The Neumann gap of a polyomino of 16 squares

· A B · · ·
C D E · · ·
· F G · H ·
· I J K L M
N O P · · ·

With ∂ψ/∂n = 0 on the boundary of these 16 unit squares, the continuum −∇² has λ₁ = 0. Bound λ₂. Where is its eigenfunction steepest?

Bounds are rounded outwards (lower ones down, upper ones up). Widths come from the printed bounds.

Let m be the mean of ψ on a square. Over adjacent pairs, Σ(m − m′)² ≤ ∫|∇ψ|², and the variance within the squares is at most ∫|∇ψ|²/π². Adding the variances between and within them gives 1/λ₂ ≤ 1/a + 1/π², where a is the gap of the squares' graph Laplacian.

Dropping AD, DF, FI and OP leaves a tree. Join every pair of squares by its path. By Cauchy–Schwarz, 16/a is at most the largest total length of the paths through one link.

link | smaller side | sizes | each side's summed distances to it | total length
GJ | ABCDEFG | 7, 9 | 12, 16 | 7×9 + 9×12 + 7×16 = 283
EG | ABCDE | 5, 11 | 6, 26 | 5×11 + 11×6 + 5×26 = 251
JK | HKLM | 4, 12 | 5, 26 | 4×12 + 12×5 + 4×26 = 212
KL | HLM | 3, 13 | 2, 38 | 3×13 + 13×2 + 3×38 = 179
IJ | INO | 3, 13 | 3, 29 | 3×13 + 13×3 + 3×29 = 165
IO | NO | 2, 14 | 1, 42 | 2×14 + 14×1 + 2×42 = 126
BE | AB | 2, 14 | 1, 40 | 2×14 + 14×1 + 2×40 = 122
DE | CD | 2, 14 | 1, 40 | 2×14 + 14×1 + 2×40 = 122
NO | N | 1, 15 | 0, 56 | 15 + 56 = 71
AB | A | 1, 15 | 0, 54 | 15 + 54 = 69
CD | C | 1, 15 | 0, 54 | 15 + 54 = 69
HL | H | 1, 15 | 0, 52 | 15 + 52 = 67
LM | M | 1, 15 | 0, 52 | 15 + 52 = 67
FG | F | 1, 15 | 0, 36 | 15 + 36 = 51
JP | P | 1, 15 | 0, 34 | 15 + 34 = 49

So a ≥ 16/283 and λ₂ ≥ 0.0562. The full Laplacian has the diagonal (2, 2, 1, 4, 3, 3, 3, 1, 3, 4, 2, 3, 1, 1, 3, 2). With 0.137 taken off it, the pivots are 1.86, 1.33, 0.863, 1.95, 1.10, 1.88, 0.490, 0.863, 0.741, −8.76, 1.98, 1.20, 0.029, 0.863, 0.693, 0.690. Only J's is negative, so a > 0.137 and λ₂ ≥ 0.135. From above, try a bilinear ψ with these corner values:

  · −13 −13 −13   ·   ·   ·
−12 −12 −12 −12   ·   ·   ·
−12 −10  −8  −8  22  21   ·
  ·  −5  −4   2  17  22  24
 −2  −2  −1   4  14  22  24
 −2  −1   0   1   ·   ·   ·

Summed from A to P, ∫|∇ψ|² = (6 + 6 + 16 + 64 + 96 + 136 + 384 + 84 + 60 + 220 + 964 + 276 + 24 + 4 + 12 + 76)/6 = 1214/3, ∫ψ² = (5628 + 5628 + 4768 + 4000 + 3648 + 1708 + 912 + 15162 + 354 + 112 + 3556 + 12792 + 19056 + 112 + 42 + 70)/36 = 19387/9 and ∫ψ = −5/4. Without its mean, ψ gives λ₂ ≤ 0.188. On triangles of diameter h, Crouzeix–Raviart elements with Liu's correction, and conforming linear ones, give these lower and upper bounds:

h | edges | lower | upper | width/upper | time
1 | 109 | 0.150 | 0.190 | 21% | 9 ms
1/2 | 410 | 0.160 | 0.177 | 9.6% | 20 ms
1/4 | 1588 | 0.1648 | 0.1712 | 3.7% | 40 ms
1/8 | 6248 | 0.1666 | 0.1692 | 1.5% | 0.3 s (also bounding λ₃ to λ₆)

As the last mesh also gives λ₃ ≥ 0.338, the level is simple. An accurate trial state spends these percentages of its kinetic energy in each square, uncertified:

 · <1 <1  ·  ·  ·
 1  3  4  ·  ·  ·
 ·  6 12  ·  3  ·
 ·  3 14 38 12  1
<1  1  2  ·  ·  ·

J, K and L take 64% of it, on 19% of the area.